Freezing one spin at a time: a lower bound for a C₉H₉ anion with one heptagon in the Hubbard model

The neutral parent is C₉H₉, with the SMILES [CH2]C=C1C=CC=CC=C1. Its nine carbons, numbered in that order, have one π orbital each, and the nine bonds are 1–2–…–9 and 3–9. The Hamiltonian is H = −t Σ hᵢⱼ + U Σ nᵢ↑nᵢ↓, where hᵢⱼ = Σσ (c†ᵢσ cⱼσ + h.c.) hops along a bond. Here t = 1 and U = 2, so energies are in units of t.

We bound E₀, the lowest energy of this finite lattice model with 10 π electrons, from below using only 9×9 matrices.

Bounds are rounded outwards (lower ones down, upper ones up), unless marked “about”. Gaps and percentages come from the printed numbers.

The Hückel levels are −2.125, −1.541, −1.247, −0.807, 0.338, 0.445, 1.102, 1.802 and 2.033, so 10 free electrons close a shell below a gap of 0.107. Minimizing the one-body part and the interaction separately gives about −8.76. From above, the best determinant found, with Sᶻ = 1, gives −5.378 and a Lanczos vector of spin 1 over 15,876 determinants gives E₀ ≤ −5.891, a correlation energy of 0.513.

Every multiplet has a state with five electrons of each spin. Write H = H↑ + H↓, where H↑ has the up spins' one-body terms and half of the interaction. The down electrons don't move in H↑ (a Falicov–Kimball model), so its minimum is found by freezing them on five atoms, raising those by 1, and filling the lowest five levels. H↓ has the same minimum. There are 126 patterns, in 69 symmetry classes, and all were bounded in interval arithmetic in <0.01 s. These are the lowest eight and the highest two. A bond is cut if just one of its ends holds a frozen electron.

frozen on | equivalent patterns | bonds cut | moving electrons there | energy ≥
{2, 3, 4, 6, 8} | 2 | 7 | 1.90 | −3.1817
{2, 4, 5, 7, 9} | 2 | 8 | 1.96 | −3.1635
{2, 4, 6, 7, 9} | 1 | 8 | 1.98 | −3.1571
{2, 4, 5, 6, 8} | 2 | 6 | 1.93 | −3.1534
{1, 2, 3, 5, 8} | 1 | 6 | 1.90 | −3.1490
{2, 4, 6, 7, 8} | 2 | 6 | 1.94 | −3.1448
{2, 3, 4, 6, 9} | 2 | 5 | 1.93 | −3.1420
{1, 2, 3, 5, 7} | 2 | 6 | 1.92 | −3.1395
{1, 4, 5, 8, 9} | 1 | 5 | not unique | −2.7974
{1, 4, 5, 6, 7} | 2 | 3 | not unique | −2.7774

With {2, 3, 4, 6, 8} frozen, the filled levels are −1.563, −1, −0.822, −0.475 and 0.678, and the next is 1.244. Before rounding, the filled levels add up to the table's first energy, so E₀ ≥ 2×(−3.1817) = −6.3634. That closes 84% of the distance from −8.76 to the upper bound and leaves 92% of the correlation energy.

Nothing yet makes the frozen and the moving electrons share one density, as the two spins do at Sᶻ = 0 in any multiplet. Adding Σ wᵢ(nᵢ↑ − nᵢ↓) to H↑ and subtracting it from H↓ leaves H unchanged, and keeps the halves mirror images. A moving electron now pays wᵢ and a frozen one −wᵢ. The table gives mean densities per spin and atom for the pattern above, each rounded on its own, and tuned values of w, with w₁ = 0.

equivalent atoms | frozen | moving | trial state | w
1 | 0 | 0.81 | 0.55 | 0
2 | 1 | 0.39 | 0.53 | −0.08
3 | 1 | 0.55 | 0.56 | −0.05
4, 9 | 1/2 | 0.57 | 0.57 | −0.03
5, 8 | 1/2 | 0.53 | 0.55 | −0.04
6, 7 | 1/2 | 0.52 | 0.56 | −0.03

lowest patterns now | bonds cut | filled levels' sum ≥ | Σw over the pattern | energy ≥
{1, 3, 4, 6, 8} | 8 | −3.2814 | −0.15 | −3.1314
{2, 4, 6, 7, 9} | 8 | −3.3298 | −0.2 | −3.1298
{1, 3, 5, 6, 8} | 8 | −3.2895 | −0.16 | −3.1295
{2, 4, 5, 7, 9} | 8 | −3.3341 | −0.21 | −3.1241
{1, 2, 4, 6, 8} | 7 | −3.3020 | −0.18 | −3.1220
{1, 2, 3, 5, 7} | 6 | −3.3213 | −0.2 | −3.1213

So E₀ ≥ 2×(−3.1314) = −6.2628, and the gap shrinks by 21%, to 72% of the correlation energy. For other U and electron numbers N the same steps give:

U | N | a lowest pattern at w = 0 | bonds cut | E₀ ≥ | with tuned w | E₀ ≤ (determinant)
−4 | 10 | {1, 3, 4, 6, 8} | 8 | −25.667 | −25.592 | −23.854
0.5 | 10 | {2, 4, 6, 7, 9} | 8 | −9.555 | −9.485 | −9.351
4 | 10 | {2, 3, 4, 6, 8} | 7 | −2.932 | −2.734 | −1.006
8 | 10 | {2, 3, 4, 6, 9} | 5 | 2.512 | 2.729 | 4.754
16 | 10 | {2, 3, 4, 6, 9} | 5 | 11.452 | 11.740 | 13.526
2 | 8 | {1, 4, 6, 8} | 7 | −8.673 | −8.610 | −7.876
2 | 12 | {2, 3, 5, 6, 7, 8} | 5 | −2.687 | −2.420 | −1.828